Raising a lower bound with batches of operators: one N=O bond and one lone pair of dinitrogen trioxide with its O1–N2–N3–O4 dihedral at 0°

Dinitrogen trioxide (N₂O₃, SMILES O=N[N+](=O)[O-], with its heavy atoms numbered from the left), turned about its N2–N3 bond so that the dihedral O1–N2–N3–O4 is 0° (from 180°). Bond lengths in Å: O1–N2 1.16. We keep 6 electrons in 5 atom-centred combinations of RHF/6-31G orbitals, and freeze the other 32. They are 1 = sp(O1→N2), 2 = sp(N2→O1), 3 = sp(O1), 4 = p(O1), 5 = p(N2).

Let a_p and b_p remove an up and a down electron from orbital p, and E_pq = a_p†a_q + b_p†b_q. Then H = Σ h_pq E_pq + ½ Σ (pq|rs) (E_pq E_rs − δ_qr E_ps) is defined by these rounded integrals, with h_pq = h_qp and (pq|rs) = (qp|rs) = (rs|pq). Any others are set to zero. That can drop small repulsion integrals, apart from their mean field, which we add to h. With that and the rounding, this H is only a model of the active space. Energies are in millihartree.
h11 = −4429, h22 = −3450, h33 = −4144, h44 = −3877, h55 = −2881, h12 = −838, h13 = −316, h23 = −141, h45 = −123
(11|11) = 1104, (11|22) = 637, (11|33) = 737, (11|44) = 822, (11|55) = 470, (22|22) = 971, (22|33) = 421, (22|44) = 481, (22|55) = 746, (33|33) = 891, (33|44) = 767, (33|55) = 340, (44|44) = 824, (44|55) = 388, (55|55) = 758
(12|12) = 20, (13|13) = 49, (14|14) = 83, (15|15) = 3, (23|23) = 19, (24|24) = 4, (25|25) = 78, (34|34) = 129, (35|35) = 2, (45|45) = 5
(11|12) = 32, (11|13) = 66, (11|23) = −4, (11|45) = −9, (22|12) = 45, (22|13) = 44, (22|23) = −84, (22|45) = −6, (33|12) = −16, (33|13) = −47, (33|23) = 49, (33|45) = −20, (44|12) = 5, (44|13) = 31, (44|23) = 20, (44|45) = −14, (55|12) = 13, (55|13) = 33, (55|23) = −62, (55|45) = −12
(12|13) = 11, (12|23) = −7, (12|45) = 6, (13|23) = −17, (13|45) = 3, (14|15) = 5, (14|24) = 6, (14|25) = 21, (14|34) = 58, (14|35) = −4, (15|24) = 3, (15|25) = 6, (15|34) = 4, (24|25) = 8, (24|34) = 11, (25|34) = 15, (25|35) = −11, (34|35) = −9

E₀ is the lowest energy of this finite-basis H for 6 electrons with total spin 0. ⟨H⟩ is linear in the moments γ_pq = ⟨E_pq⟩ and Γ(pq|rs) = ⟨E_pq E_rs⟩ − δ_qr γ_ps, the spin-free one- and two-electron reduced density matrices (RDMs). As H is real, we can take the state to be real, with γ_pq = γ_qp and Γ(pq|rs) = Γ(rs|pq) = Γ(qp|sr). Minimizing ⟨H⟩ over all values of the moments that meet a chosen set of necessary conditions is a semidefinite program, and gives a lower bound (the variational 2-RDM method, or bootstrap).

Our operators are the excitations E_pq, the triplet excitations M_pq = √6 b_p†a_q, the singlet pairs S_pq = b_q a_p + b_p a_q, the triplet pairs T_pq = √6 a_q a_p, the hole pairs S† and T†, and c_p = √2 a_p and c†. The square roots only clear fractions. Averaging a state over all directions of its spin leaves γ and Γ unchanged, so we always do so, for trial states too. Then γ and Γ determine the averages of our operators' products.

The N-representability conditions that we impose are:
- Sum rules, two for the number of electrons and one for the total spin: Σ γ_pp = 6, Σ_r Γ(pq|rr) = 5γ_pq and Σ_r Γ(pr|rq) = −γ_pq.
- Box bounds: 0 ≤ γ_pp ≤ 2, 0 ≤ Γ(pp|qq) ≤ 4, and any other γ is within ±1 and Γ within ±2.
- ⟨A†A⟩ ≥ 0 for each single operator A above.
- The square O†O has ⟨O†O⟩ ≥ 0 for every real combination O of the operators in a chosen basis, so that their moment matrix ⟨A†B⟩ is positive semidefinite. It has a block for each type of operator, and the constant 1 counts as type E. Complete blocks give the P (S, T), Q (S†, T†) and G (E, M) conditions.

This H is small enough to diagonalize, so we do that first. To make a trial state, we take the main kets of the exact lowest state, and optimize and round their amplitudes. This trial state, which we don't normalize, gives an upper bound. In its kets, pq creates the singlet pair a_p†b_q† + a_q†b_p†, and pp creates a_p†b_p†.
ψ = 100|12 33 45⟩ + 98|11 33 45⟩ + 76|12 33 44⟩ + 75|22 33 44⟩ + 73|22 33 45⟩ + 66|11 33 55⟩ + 60|11 33 44⟩ + 51|12 33 55⟩ + 30|22 33 55⟩ − 7|11 44 55⟩ + 7|14 25 33⟩ − 6|11 23 44⟩ − 5|12 44 55⟩ − 4|11 22 33⟩ + 4|11 23 55⟩ − 4|13 22 55⟩ − 3|11 22 44⟩ − 3|11 22 45⟩ + 3|13 22 44⟩ − 3|13 22 45⟩ − 3|22 44 55⟩
Its energy is U ≈ −15909.884, and its correlation energy, counted from the determinant of its most occupied natural orbitals, is 87. The orbitals hold 1.10, 0.90, 2.00, 1.11 and 0.90 electrons, each rounded separately. By the gap we mean U minus the lower bound, and by a gain or loss a rise or fall of the lower bound. We also solve with complete blocks beforehand, and use that bound and E₀ to judge our progress and decide when to stop.

We start from the 27 operators that come nearest to annihilating ψ, and add 30 by a quick search that, after each solve, takes the candidate with the highest estimated gain per operator. That gives this basis:
Block E: all but E13, E14, E23, E33, E42, E43, E44, E45, E51 and E53
Block M: M12, M13, M22, M23, M31, M32, M33, M34, M35, M44, M45, M54
Block S: S12, S15, S22, S25, S55
Block S†: all but S15† and S25†
Block T: T12, T45
Block T†: all but T14†, T15†, T24† and T25†
Block c†: c1†, c2†, c3†
The bound is then −15936.97.

For a large molecule, one solve for each operator is too slow, so here we add batches of up to 4. A candidate is an operator or small group that would give its block a negative eigenvalue at the minimizer, and its square is that of the lowest eigenvector. In each round we shortlist up to 80 candidates, by cheap estimates that use ψ. Choices are made before rounding, and ties or very near ties are broken arbitrarily. Gains, losses and computed bounds follow from the rounded gaps, so a very small gain or loss shows as zero. Moments, matrix entries, weights and other diagnostics are each rounded from unrounded values, so they can disagree in the last digits, or show as zero when small. Numbers are computed in floating point unless they are called proved. Proved bounds are rounded outwards, and the windows between them come from the printed numbers, as do percentages. By the minimizer we mean the optimal moments, taken near their analytic centre if they aren't unique.

If a square averages to −v at the minimizer, forcing it up to zero should raise the bound by about kv²/2, where k is its stiffness. A new operator often gains more than that, since it allows other squares too. One extra solve gives the stiffness of every square: 1/k = gᵀ(∇²Φ)⁻¹g, where g is the gradient of that average with respect to the independent moments, and Φ = −μ Σ log det is the interior-point solver's barrier, summed over the blocks and scalar inequalities, at the central path's point with μ = gap/200.

Candidates can overlap, if they push the minimizer the same way. With C_ij = g_iᵀ(∇²Φ)⁻¹g_j, the overlap of two is C_ij/√(C_ii C_jj), and a batch's joint estimate is the maximum of w·v − wᵀCw/2 over weights w ≥ 0. We fill batches in several ways: by violation per operator, by estimate per operator, by whatever adds most to the joint estimate per operator, and by estimate within each of the two most promising blocks, if that gives a full batch that is new. To offset the factors √6, we divide the violations in blocks M, T and T† by 3 before comparing them. We then solve again for each batch and keep the best. The gains of single candidates and pairs are shown only for comparison, and the pairs are mostly those with the lowest and highest overlaps.

The dual solution is a certificate: it writes ⟨H⟩ as the bound plus nonnegative terms, such as weighted squares. A term's slack is its value in ψ, so the slacks add up to the gap and show where the bound, or ψ, falls short. In a tight certificate, an operator's square can therefore have a large weight only if the operator nearly annihilates ψ. A certificate's split into squares isn't unique, so squares that we quote in different places can come from different splits.

Round 1. The gap is 27.09.
Slack in each block or other part of the certificate, leaving out any that rounds to zero: E 11.1, M 6.9, S 1.7, S† 6.4, T† 1.0.
Terms with most slack, taking at most one from each block: the square of E22 + 0.76 E12 + 0.56 E31 − 1.65 + … with weight 386 has 8; the square of M54 − 0.69 M12 − 0.64 M22 + 0.59 M33 + … with weight 32 has 4.4; the square of S44† + 0.75 S33† − 0.32 S55† + 0.28 S11† + … with weight 75 has 3.0.
The candidates in any of the batches:
add | lowest eigenvector of the enlarged matrix | eigenvalue −v | eigenvector's square in ψ | k | kv²/2 | gain
E13 | 0.7 E32 − 0.4 E55 − 0.4 E31 − 0.08 E13 + … | −0.0051 | 0.010 | 45000 | 0.59 | 1.69
E14 | 0.7 E14 − 0.6 E15 + 0.3 E41 + 0.3 E52 + … | −0.16 | 0.015 | 200 | 2.6 | 2.57
E43 | 0.5 E35 − 0.5 E34 − 0.4 E41 − 0.07 E43 + … | −0.0046 | 0.021 | 16000 | 0.17 | 0.30
M21 | 0.5 M21 + 0.5 M54 + 0.5 M45 − 0.4 M22 + … | −0.27 | 0.033 | 93 | 3.4 | 5.57
S11 | 0.8 S12 − 0.5 S11 − 0.4 S22 − 0.2 S55 | −0.049 | 0.021 | 2000 | 2.4 | 2.78
S11, S44, S45 | 0.5 S12 + 0.5 S45 − 0.5 S44 − 0.4 S11 + … | −0.34 | 0.009 | 39 | 2.3 | 3.88
S14 | 0.7 S15 − 0.5 S25 − 0.5 S14 | −0.023 | 0.024 | 2200 | 0.58 | 0.63
S24 | 0.7 S15 − 0.6 S25 − 0.4 S24 | −0.026 | 0.017 | 590 | 0.20 | 0.47
S45 | 0.6 S55 + 0.5 S22 − 0.5 S12 − 0.4 S45 | −0.11 | 0.017 | 290 | 1.8 | 1.89
S25† | 0.6 S24† + 0.6 S25† − 0.3 S34† + 0.3 S14† + … | −0.066 | 0.035 | 1200 | 2.6 | 4.11
Some pairs of them:
one | other | overlap | gain from both
E13 | E14 | −0.12 | 4.61
E14 | S11, S44, S45 | 0.66 | 4.25
M21 | S24 | 0.77 | 5.57
S14 | S24 | −0.40 | 1.40
The batches:
filled by | candidates | sum of estimates | joint estimate | gain
most violated | E14; S11, S44, S45 | 4.9 | 2.9 | 4.25
highest estimates | M21; S25†; E14; S11 | 11.0 | 5.3 | 8.30
best joint estimate | M21; S11; E13; E43 | 6.56 | 6.3 | 8.50
block S only | S11; S45; S14; S24 | 4.98 | 3.3 | 4.25
We keep E13, E43, M21 and S11. The new certificate has E13 in the square of E22 + 0.66 E12 + 0.05 E13 − 1.57 + …, with weight 443, and its cross terms with E13 supply 42 of the coefficient 88 of Γ(13|22) in ⟨H⟩.

Round 2. The gap is 18.59.
Slack by part: E 7.5, M 3.6, S 0.5, S† 6.1, T† 0.9.
Terms with most slack: the square of E22 + 0.63 E12 + 0.47 E31 − 1.63 + … with weight 568 has 4.4; the square of S44† − 0.47 S55† + 0.24 S11† + 0.18 S33† + … with weight 98 has 4.0; the square of M33 + 0.85 M54 + 0.73 M44 − 0.7 M22 + … with weight 55 has 2.5.
The off-diagonal moments that lower the minimizer's energy most, relative to ψ, are γ13 = 0.005 (−0.001 in ψ; coefficient −632 in ⟨H⟩, counting every term with this moment), Γ(14|14) = −0.05 (−0.01 in ψ; coefficient 83 in ⟨H⟩), Γ(25|52) = −0.45 (−0.41 in ψ; coefficient 78 in ⟨H⟩) and Γ(14|41) = −0.651 (−0.616 in ψ; coefficient 83 in ⟨H⟩).
The candidates in any of the batches:
add | eigenvector | −v | in ψ | k | kv²/2 | gain
E14 | 0.7 E14 − 0.4 E15 + 0.3 E41 + 0.3 E24 + … | −0.050 | 0.011 | 410 | 0.51 | 1.10
E45 | 0.5 E31 − 0.4 E22 + 0.4 E55 + 0.3 E45 + … | −0.059 | 0.016 | 370 | 0.64 | 4.68
S14 | 0.7 S25 − 0.7 S15 + 0.3 S14 | −0.019 | 0.016 | 2500 | 0.45 | 0.43
S24 | 0.9 S25 − 0.3 S15 − 0.3 S24 | −0.016 | 0.016 | 2700 | 0.35 | 0.39
S44, S45 | 0.5 S12 − 0.5 S44 + 0.4 S45 − 0.4 S11 + … | −0.12 | 0.012 | 85 | 0.61 | 0.84
S15† | 0.8 S14† + 0.5 S35† + 0.4 S15† + 0.2 S24† + … | −0.028 | 0.022 | 1400 | 0.55 | 1.61
S25† | 0.6 S24† + 0.5 S14† − 0.4 S35† + 0.4 S25† + … | −0.028 | 0.016 | 2600 | 1.0 | 1.04
T15† | T34† − 0.1 T35† + 0.04 T15† | −0.0021 | 0.0018 | 9500 | 0.02 | 0.04
Some pairs of them:
one | other | overlap | gain from both
E14 | S25† | 0.41 | 2.06
E14 | T15† | −0.39 | 1.21
E45 | S15† | 0.76 | 6.18
S14 | S24 | 0.82 | 0.85
The batches:
filled by | candidates | sum of estimates | joint estimate | gain
most violated | E45; S44, S45; E14 | 1.76 | 1.3 | 7.27
highest estimates | S25†; E45; S15†; E14 | 2.70 | 1.2 | 8.08
best joint estimate | S25†; T15†; S44, S45 | 1.63 | 1.8 | 2.10
block S only | S14; S24; S44, S45 | 1.41 | 0.86 | 1.53
We keep E14, E45, S15† and S25†.

Round 3. The gap is 10.51.
Slack by part: E 3.8, M 2.4, S 0.2, S† 3.2, T† 0.9.
Terms with most slack: the square of E22 + 0.71 E55 + 0.47 E12 − 1.73 + … with weight 503 has 1.7; the square of M21 − 0.93 M33 + 0.74 M31 + 0.69 M54 + … with weight 31 has 1.5.
The candidates in any of the batches:
add | eigenvector | −v | in ψ | k | kv²/2 | gain
E23 | 0.5 E22 + 0.3 E31 − 0.2 E23 − 0.7 + … | −0.0017 | 0.0016 | 320000 | 0.46 | 1.56
E42 | 0.6 E41 − 0.5 E42 + 0.4 E14 − 0.2 E35 + … | −0.025 | 0.010 | 2300 | 0.72 | 1.22
E44 | 0.6 E55 − 0.6 E44 + 0.4 E45 − 0.3 E54 + … | −0.0066 | 0.0038 | 30000 | 0.65 | 0.94
E51 | 0.7 E52 + 0.4 E41 − 0.3 E51 − 0.3 E35 + … | −0.0092 | 0.0034 | 16000 | 0.68 | 0.72
S44 | 0.7 S12 − 0.4 S11 − 0.4 S44 + 0.4 S55 + … | −0.046 | 0.020 | 190 | 0.20 | 0.36
T25† | 0.9 T34† + 0.4 T35† − 0.06 T25† | −0.0051 | 0.0011 | 17000 | 0.22 | 0.25
Some pairs of them:
one | other | overlap | gain from both
E23 | E44 | 0.40 | 2.11
E23 | T25† | 0.06 | 1.61
E42 | S44 | 0.84 | 1.23
E51 | S44 | −0.51 | 2.10
The batches:
filled by | candidates | sum of estimates | joint estimate | gain
most violated | S44; E42; E51; E44 | 2.25 | 3.0 | 4.88
highest estimates | E42; E51; E44; E23 | 2.51 | 3.0 | 5.36
best joint estimate | E42; E51; E44; T25† | 2.27 | 3.3 | 4.87
We keep E23, E42, E44 and E51. The operator E44 − 1.1 E45 takes an electron from the antibonding combination of p(O1) and p(N2), φ4 − 1.1φ5 (where φ_p is orbital p), which holds only 0.09 electrons. So its square averages to only 0.29 in ψ, against 1.5 for E44 alone. The new certificate has E44 in the square of E55 − 0.8 E44 + 0.73 E22 + 0.61 E45 + …, with weight 115, and its cross terms with E44 supply −112 of the coefficient −246 of γ45 in ⟨H⟩.

Round 4. The gap is 5.15.
Slack by part: E 2.9, M 0.7, S 0.3, S† 0.9, T† 0.4.
Terms with most slack: the square of E22 + 0.84 E55 + 0.54 E12 − 0.91 + … with weight 208 has 1.1; the square of M22 − 0.92 M33 + 0.75 M12 + 0.64 M45 + … with weight 45 has 0.5; the square of S33† + 0.39 S12† + 0.28 S23† + 0.28 S22† + … with weight 186 has 0.45.
Off the diagonal, the energy is lowered most by γ13 = 0.006 (−0.001 in ψ; coefficient −632 in ⟨H⟩), Γ(14|43) = −0.018 (−0.009 in ψ; coefficient 116 in ⟨H⟩) and Γ(25|25) = −0.018 (−0.005 in ψ; coefficient 78 in ⟨H⟩).
The candidates in any of the batches:
add | eigenvector | −v | in ψ | k | kv²/2 | gain
E53 | 0.6 E34 + 0.5 E41 + 0.4 E52 − 0.1 E53 + … | −0.0037 | 0.0016 | 48000 | 0.33 | 0.38
M11 | 0.6 M11 + 0.4 M21 − 0.4 M12 − 0.3 M32 + … | −0.0065 | 0.0031 | 14000 | 0.30 | 0.42
M55 | 0.5 M22 + 0.4 M55 + 0.3 M32 + 0.3 M12 + … | −0.0033 | 0.0014 | 37000 | 0.20 | 0.42
S13 | 0.8 S12 − 0.5 S22 − 0.4 S11 + 0.04 S13 + … | −0.0015 | 0.0026 | 130000 | 0.15 | 0.13
S33 | 0.8 S12 − 0.5 S22 − 0.4 S11 − 0.03 S33 + … | −0.0025 | 0.0030 | 96000 | 0.30 | 0.22
S44, S45 | 0.6 S12 + 0.4 S45 − 0.4 S22 − 0.4 S55 + … | −0.018 | 0.0050 | 2300 | 0.37 | 0.55
S45 | 0.6 S12 − 0.5 S55 − 0.4 S22 + 0.3 S45 + … | −0.0093 | 0.0077 | 3000 | 0.13 | 0.23
Some pairs of them:
one | other | overlap | gain from both
E53 | S33 | −0.01 | 0.64
M11 | M55 | 0.85 | 0.42
M11 | S44, S45 | −0.26 | 1.18
S13 | S33 | 0.36 | 0.36
The batches:
filled by | candidates | sum of estimates | joint estimate | gain
most violated | S45; E53; S33; M11 | 1.06 | 1.0 | 1.34
highest estimates | E53; M11; S33; M55 | 1.13 | 0.82 | 0.89
best joint estimate | E53; S33; M11; S45 | 1.06 | 1.0 | 1.34
block S only | S33; S44, S45; S13 | 0.82 | 0.69 | 1.10
We keep E53, M11, S33 and S45. The operator E53 + 1.1 E43 puts an electron into the bonding combination of p(N2) and p(O1), φ5 + 1.1φ4, which already holds 1.91 electrons. So its square averages to only 0.20 in ψ, against 1.1 for E53 alone. The new certificate has E53 in the square of E41 − 0.65 E42 + 0.52 E34 − 0.12 E53 − 0.09 E43 + …, with weight 110, and its cross terms with E53 supply −14 of the coefficient −18 of Γ(34|35) in ⟨H⟩.

With 16 operators added, the bound is −15913.69 and the gap is 3.81. We stop here, because little is left to gain in this way.

To judge what completing one block would gain, we can add up kv²/2 over the negative eigenvectors that it would have at the last minimizer:
block | lowest eigenvalue | Σ kv²/2 | gain
E | 0 | 0 | 0.00
M | −0.0043 | 0.03 | 0.04
S | −0.013 | 0.30 | 0.50
T | 0.0028 | 0 | 0.00
T† | −0.0012 | 0.02 | 0.05
Completing every block, which gives all of P, Q and G, would leave a gap of 3.26. Adding the T1 and T2 conditions as well, ⟨O†O + OO†⟩ ≥ 0 for every cubic O, would leave 0.440.

Call an orbital full if it holds over 1.5 electrons in ψ, empty if under 0.5, and otherwise half-full. This is what the bound loses when a whole class of operators is taken out of the basis, leaving aside the constant and any linear operators:
block | takes electrons from | puts them into | operators | loss
E | half-full | half-full | 16 | 504
E | full | half-full | 4 | 5.10
E | half-full | full | 4 | 8.75
M | half-full | half-full | 7 | 2.36
M | full | half-full | 2 | 0.34
M | half-full | full | 4 | 0.01
M | full | full | 1 | 0.13
S | half-full, half-full | – | 7 | 0.79
S | full, full | – | 1 | 0.19
S† | – | half-full, half-full | 10 | 13.62
S† | – | full, half-full | 4 | 2.13
S† | – | full, full | 1 | 9.41
T | half-full, half-full | – | 2 | 0.00
T† | – | half-full, half-full | 2 | 0.63
T† | – | full, half-full | 4 | 0.01

The sum-of-squares certificate for the conditions that we chose, rounded to rational numbers and verified in exact arithmetic, proves E₀ ≥ −15913.70. These are some of its main squares:
weight | operator | slack
399 | E22 + 0.58 E12 + 0.48 E55 − 1.14 + … | 0.58
242 | E11 − 0.46 E12 + 0.43 E21 − 0.76 + … | 0.29
149 | E41 − 0.75 E42 + 0.39 E34 − 0.24 E15 + … | 0.45
136 | E14 + 0.51 E24 − 0.42 E52 + 0.41 E25 + … | 0.24
59 | M33 − 0.67 M11 + 0.37 M12 − 0.36 M21 + … | 0.22
39 | M12 − 0.77 M11 − 0.75 M21 + 0.72 M22 + … | 0.06
The operator E11 − 1.1 E12 takes an electron from the antibonding combination of sp(O1→N2) and sp(N2→O1), φ1 − 1.1φ2, which holds only 0.020 electrons. So its square averages to only 0.056 in ψ, against 1.7 for E11 alone.
The operator E41 − 1.1 E42 takes an electron from the antibonding combination of sp(O1→N2) and sp(N2→O1), φ1 − 1.1φ2, which holds only 0.020 electrons. So its square averages to only 0.020 in ψ, against 0.49 for E41 alone.
The operator E14 + 0.9 E24 puts an electron into the bonding combination of sp(O1→N2) and sp(N2→O1), φ1 + 0.9φ2, which already holds 1.98 electrons. So its square averages to only 0.022 in ψ, against 0.49 for E14 alone.

With the trial state, we have proved −15913.70 ≤ E₀ ≤ −15909.88, a window of 3.82, or 4.4% of ψ's correlation energy. Our earlier diagonalization gave E₀ ≈ −15910.28, so the lower bound is off by 3.42 and the upper by 0.40.